Be³⁺, 1.5 bohr off the centre of a cavity of radius 2, m = 2: a lower bound from the local energy, built term by term

An electron moves at distance a from a nucleus A of charge 4, fixed on the z axis at z = −0.75. Its distance from the point B on that axis at z = 0.75 is b, and a hard wall confines it to b ≤ 2. E is the lowest level with angular momentum 2 about the z axis. In atomic units
  H = −∇²/2 + V, with V = −4/a.
A large variational calculation gives E ≈ 1.80536 (computed). The task is to prove a lower bound without a basis set.

The configurations are |a − b| ≤ 1.5 ≤ a + b with b ≤ 2. Let c = (a² + b² − 2.25)/(2ab), the cosine of the angle between the directions to A and B. The lowest state is unique and has no nodes beyond those that its symmetry forces, so it is χ times a function of a and b, where χ = (x + iy)². As ∇²χ = 0, ∇²(χf) = χΔf, where Δf = ∇²f + 2∇χ·∇f/χ. Then
  |∇a|² = 1, |∇b|² = 1, ∇a·∇b = c, Δa = 6/a, Δb = 6/b.

The local energy of φ = χ exp(−S) is
  W = Hφ/φ = V + ΔS/2 − |∇S|²/2.
For any state ψ of this form, integration by parts gives ⟨ψ|H − W|ψ⟩ = ∫|∇ψ − ψ∇φ/φ|²/2 ≥ 0, so E ≥ inf W (Barta's inequality). Here S must be finite inside the region. It may have cusps, but no kink across a surface, which would add a delta function to W. W is concave in the coefficients of S, so optimizing them is a convex problem with one constraint for each configuration, and only a few constraints are active. Adding a multiple of f to S changes W at the rate Δf/2 − ∇S·∇f. It can raise the best bound by at most its coefficient times the sum of these rates, weighted by the active constraints' Lagrange multipliers. Limits are for ε → 0⁺. Where W diverges, the constraint is that its leading coefficient is not negative, and the rates are those of that coefficient. The rates use the printed coefficients. Multipliers and optimized values are only computed. The multipliers add up to 1, apart from those where W diverges, and negligible ones are left out. “Proved” means that W ≥ the bound, with its denominators cleared, was verified rigorously for all configurations by Bernstein subdivision. Proved bounds are rounded down, and the gaps and their percentages come from the bounds and E as printed.

Start with S = αa + β ln(4 − b²), for which
  W = (3α − 4)/a − α²/2 − 7β/(4 − b²) + 2αβbc/(4 − b²) − 2(β² + β)b²/(4 − b²)².
With β = −1 and α = 1.4, E ≥ 0.49 is proved, which leaves a gap of 1.3 to the computed E.
At the optimum, the active constraints are:
  (1) a = 2.43, b = 0.93 (on the axis, on the side of B): multiplier 1
  (2) a = 0.5, b = 2 − ε (at the wall, on the axis, on the side of A): ε²W → −β²/2 − β/2, multiplier 2.5
  (3) a = ε, b = 1.5 + ε (at A): εW → 3α − 4, multiplier 0.23
Constraint (1) lies on a = 1.5 + b, where
  W = 2(3α − 4)/(3 + 2b) − 7β/(4 − b²) − 2βb²/(4 − b²)² − (α − 2βb/(4 − b²))²/2.

Each new term comes from a scan of simple ones, with constants sized from the variational wave function. Every candidate in turn is added, with all the coefficients roughly optimized, and one is picked by how much of the gap it closes, with a penalty for a long Δf. The other candidates shown are sampled afterwards, favouring those that gain, but leaving out any that beat it or nearly tie. Pairs of the candidates shown are tried too, though some may be skipped. A pair is kept only if it looks clearly better than those tried that include the term picked and have no tiny coefficient. The search also tries dropping a term that it added earlier, or changing any constant in it. These tries are reported only when they are adopted.

Round 1. About 45 candidates are tried for a term γf, including these:
  f = ab², Δf = 14a + 6b²/a + 4bc.
  f = a²/(5 + a), Δf = 14/(5 + a) − 10a/(5 + a)² + 2a²/(5 + a)³.
  f = a²/(2 + a), Δf = 14/(2 + a) − 10a/(2 + a)² + 2a²/(2 + a)³.
  f = (a² − b²)², Δf = 18.
With all the coefficients optimized again:
  f | rates at (1), (2), (3) | weighted sum | best γ | bound
  ab² | 9.2, 0, 6.8 | 11 | 0.021 | 0.73
  a²/(5 + a) | −0.35, 0, 0 | −0.35 | −0.29 | 0.60
  a²/(2 + a) | −0.56, 0, 0 | −0.56 | −0.24 | 0.61
  (a² − b²)² | −51, 0, 0 | −51 | −0.031 | 1.08
Keep (a² − b²)², so that S = αa + β ln(4 − b²) + γ(a² − b²)².
With γ = −0.03, β = −1 and α = 1.6, E ≥ 1.07 is proved, which leaves a gap of 0.74.
At the optimum, the active constraints are:
  (1) a = 1.77, b = 1.1 (on the side of B): multiplier 1
  (2) a = 0.5, b = 2 − ε (at the wall, on the axis, on the side of A): ε²W → −β²/2 − β/2, multiplier 3

Round 2. About 40 candidates are tried for a term δf, including these:
  f = a²/(3 + a²), Δf = 18(7 + a²)/(3 + a²)³.
  f = ab².
  f = a³b², Δf = 14a³ + 24ab² + 12a²bc.
  f = ab, Δf = 6a/b + 6b/a + 2c. It makes εW → 9δ/2 at a = 1.5 + ε, b = ε, so δ ≥ 0.
With all the coefficients optimized again:
  f | rates at (1), (2) | weighted sum | best δ | bound
  a²/(3 + a²) | −0.099, 0 | −0.099 | −2.4 | 1.26
  ab² | 7.0, 0 | 7 | 0.051 | 1.43
  a³b² | 35, 0 | 35 | 0.0043 | 1.22
  ab | 2.3, 0 | 2.3 | 0.15 | 1.36
Keep ab², so that S = αa + β ln(4 − b²) + γ(a² − b²)² + δab².
With δ = 0.05, γ = −0.02, β = −1 and α = 1.27, E ≥ 1.42 is proved, which leaves a gap of 0.39.
At the optimum, the active constraints are:
  (1) a = 2.18, b = 1.55 (on the side of B): multiplier 0.51
  (2) a = 1.225, b = 0.275 (between A and B): multiplier 0.49
  (3) a = 0.5, b = 2 − ε (at the wall, on the axis, on the side of A): ε²W → −β²/2 − β/2, multiplier 1.7

Round 3. About 40 candidates are tried for a term ηf, including these:
  f = a/(0.5 + b²), Δf = 6/(a(0.5 + b²)) − 14a/(0.5 + b²)² − 4bc/(0.5 + b²)² + 8ab²/(0.5 + b²)³.
  f = a³, Δf = 24a.
  f = ln(24 + a² − b²), Δf = −9/(24 + a² − b²)².
  f = ab⁴, Δf = 36ab² + 6b⁴/a + 8b³c.
  f = a², Δf = 14.
  f = a²b², Δf = 14a² + 14b² + 8abc.
  f = ab. It makes εW → 9η/2 at a = 1.5 + ε, b = ε, so η ≥ 0.
With all the coefficients optimized again:
  f | rates at (1), (2), (3) | weighted sum | best η | bound
  a/(0.5 + b²) | 0.90, −22, 0 | −10 | −0.013 | 1.46
  a³ | −14.4, 10.5, 0 | −2.2 | −0.049 | 1.50
  ln(24 + a² − b²) | −0.091, −0.12, 0 | −0.11 | −2.1 | 1.61
  ab⁴ | −9.9, 1.7, 0 | −4.2 | no gain (meaning under about 1% of what is left to gain)
  a² | −5.4, 4.7, 0 | −0.45 | −0.21 | 1.48
  a²b² | −18, 10, 0 | −4.3 | −0.032 | 1.50
  ab | −4.5, 14, 0 | 4.6 | 0.022 | 1.46
Keep ln(24 + a² − b²), so that S = αa + β ln(4 − b²) + γ(a² − b²)² + δab² + η ln(24 + a² − b²).
With η = −2, δ = 0.053, γ = −0.013, β = −1 and α = 1.24, E ≥ 1.603 is proved, which leaves a gap of 0.20.
At the optimum, the active constraints are:
  (1) a = 2, b = 1.47 (on the side of B): multiplier 0.93
  (2) a = 0.19, b = 1.69 (on the axis, on the side of A): multiplier 0.07
  (3) a = 0.5, b = 2 − ε (at the wall, on the axis, on the side of A): ε²W → −β²/2 − β/2, multiplier 0.62

Round 4. About 35 candidates are tried for a term ζf, including these:
  f = a²/(2 + a).
  f = ln(5 + b²), Δf = 14/(5 + b²) − 4b²/(5 + b²)².
  f = a⁴, Δf = 36a².
  f = ln(2 + a), Δf = 6/(a(2 + a)) − 1/(2 + a)².
  f = ln(6 + a² − b²), Δf = −9/(6 + a² − b²)².
  f = a²/(5 + a).
With all the coefficients optimized again:
  f | rates at (1), (2), (3) | weighted sum | best ζ | bound
  a²/(2 + a) | −0.59, 2.3, 0 | −0.39 | −0.18 | 1.638
  ln(5 + b²) | −0.28, −1.1, 0 | −0.34 | −0.095 | 1.628
  a⁴ | −3.8, 0.53, 0 | −3.5 | −0.0041 | 1.620
  ln(2 + a) | −0.25, 5.1, 0 | 0.12 | 0.52 | 1.639
  ln(6 + a² − b²) | −0.21, 3.7, 0 | 0.064 | 1.2 | 1.687
  a²/(5 + a) | −0.35, 0.99, 0 | −0.26 | −0.26 | 1.639
Keep ln(6 + a² − b²), so that S = αa + β ln(4 − b²) + γ(a² − b²)² + δab² + η ln(24 + a² − b²) + ζ ln(6 + a² − b²).
With ζ = 1.2, η = −8, δ = 0.05, γ = 0.002, β = −0.995 and α = 1.267, E ≥ 1.681 is proved, which leaves a gap of 0.12.
At the optimum, the active constraints are:
  (1) a = 1.74, b = 1.4 (on the side of B): multiplier 0.961
  (2) a = 0.17, b = 1.67 (on the axis, on the side of A): multiplier 0.03
  (3) a = 3.43, b = 1.93 (on the axis, on the side of B): multiplier 0.009

Round 5. The term (a² − b²)² now adds little, as the others alone can reach 1.685.
Drop it, so that S = αa + β ln(4 − b²) + δab² + η ln(24 + a² − b²) + ζ ln(6 + a² − b²).
With ζ = 1.1, η = −7.2, δ = 0.053, β = −0.999 and α = 1.242, E ≥ 1.684 is proved, which leaves a gap of 0.12.
At the optimum, the active constraints are:
  (1) a = 1.87, b = 1.45 (on the side of B): multiplier 0.9592
  (2) a = 0.15, b = 1.65 (on the axis, on the side of A): multiplier 0.04
  (3) a = 3.474, b = 1.974 (on the axis, on the side of B): multiplier 0.0008

Round 6. About 35 candidates are tried for a term γf, including these:
  f = b², Δf = 14.
  f = a³.
  f = ln(0.5 + a), Δf = 6/(a(0.5 + a)) − 1/(0.5 + a)².
  f = a³b².
  f = ab⁴.
  f = a²/(3 + a²).
With all the coefficients optimized again:
  f | rates at (1), (2), (3) | weighted sum | best γ | bound
  b² | −0.92, −6.2, −150 | −1.3 | −0.041 | 1.702
  a³ | −0.76, 1.5, −1400 | −1.8 | −0.0093 | 1.697
  ln(0.5 + a) | −0.35, 23, −9.9 | 0.58 | 0.11 | 1.702
  a³b² | 11.2, 4.37, −11600 | 1.6 | no gain
  ab⁴ | 13, 130, −4600 | 14 | 0.0034 | 1.703
  a²/(3 + a²) | −0.24, 1.9, −3.6 | −0.16 | −0.68 | 1.720
Keep a²/(3 + a²), so that S = αa + β ln(4 − b²) + δab² + η ln(24 + a² − b²) + ζ ln(6 + a² − b²) + γa²/(3 + a²).
With γ = −0.7, ζ = 1, η = −7.6, δ = 0.042, β = −1 and α = 1.52, E ≥ 1.716 is proved, which leaves a gap of 0.089.
At the optimum, the active constraints are:
  (1) a = 1.29, b = 1.19 (on the side of B): multiplier 0.5
  (2) a = 2.1, b = 1.54 (on the side of B): multiplier 0.48
  (3) a = 0.3, b = 1.8 (on the axis, on the side of A): multiplier 0.02
  (4) a = 0.5, b = 2 − ε (at the wall, on the axis, on the side of A): ε²W → −β²/2 − β/2, multiplier 1.3

Round 7. Try other constants in the term ln(6 + a² − b²), written as ln(4 + k + a² − b²):
  k = 0.3: 1.736
  k = 1: 1.729
Keep k = 0.3, so that S = αa + β ln(4 − b²) + δab² + η ln(24 + a² − b²) + ζ ln(4.3 + a² − b²) + γa²/(3 + a²).
With γ = −0.7, ζ = 0.35, η = −5.9, δ = 0.039, β = −1 and α = 1.54, E ≥ 1.735 is proved, which leaves a gap of 0.070.
At the optimum, the active constraints are:
  (1) a = 1.37, b = 1.32 (on the side of B): multiplier 0.66
  (2) a = 2.14, b = 1.51 (on the side of B): multiplier 0.3
  (3) a = 3.23, b = 1.73 (on the axis, on the side of B): multiplier 0.03
  (4) a = 0.28, b = 1.78 (on the axis, on the side of A): multiplier 0.01
  (5) a = 0.5, b = 2 − ε (at the wall, on the axis, on the side of A): ε²W → −β²/2 − β/2, multiplier 1.5

Round 8. About 35 candidates are tried for a term κf, including these:
  f = b².
  f = b³, Δf = 24b.
  f = ln(2 + b²), Δf = 14/(2 + b²) − 4b²/(2 + b²)².
  f = a/(9 − b²), Δf = 6/(a(9 − b²)) + 14a/(9 − b²)² + 4bc/(9 − b²)² + 8ab²/(9 − b²)³.
  f = ln(6 − b²), Δf = −14/(6 − b²) − 4b²/(6 − b²)².
  f = ln(5 + b²).
With all the coefficients optimized again:
  f | rates at (1), (2), (3), (4), (5) | weighted sum | best κ | bound
  b² | 1.47, −2.22, −10.2, −13.8, 0 | −0.14 | −0.060 | 1.739
  b³ | 4.9, −2.8, −24, −34, 0 | 1.3 | 0.011 | 1.747
  ln(2 + b²) | 0.15, −0.77, −2.3, −2.9, 0 | −0.23 | −0.069 | 1.748
  a/(9 − b²) | 0.167, −0.163, −1.32, 0.845, 0 | 0.030 | 0.77 | 1.746
  ln(6 − b²) | −0.54, 0.27, 2.7, 4.1, 0 | −0.15 | −0.29 | 1.760
  ln(5 + b²) | 0.14, −0.39, −1.4, −1.8, 0 | −0.085 | −0.30 | 1.753
Keep ln(6 − b²), so that S = αa + β ln(4 − b²) + δab² + η ln(24 + a² − b²) + ζ ln(4.3 + a² − b²) + γa²/(3 + a²) + κ ln(6 − b²).
With κ = −0.3, γ = −0.9, ζ = 0.52, η = −6.3, δ = 0.011, β = −0.987 and α = 1.596, E ≥ 1.758 is proved, which leaves a gap of 0.047.

In all, S = 1.596a − 0.987 ln(4 − b²) + 0.011ab² − 6.3 ln(24 + a² − b²) + 0.52 ln(4.3 + a² − b²) − 0.9a²/(3 + a²) − 0.3 ln(6 − b²)
gives E ≥ 1.758. The gap is 3.6% of the first one. Optimized, all the terms give 1.760, and leaving out one that was added earlier would give:
  without ab²: 1.748
  without ln(24 + a² − b²): 0.97
  without ln(4.3 + a² − b²): 1.621
  without a²/(3 + a²): 1.698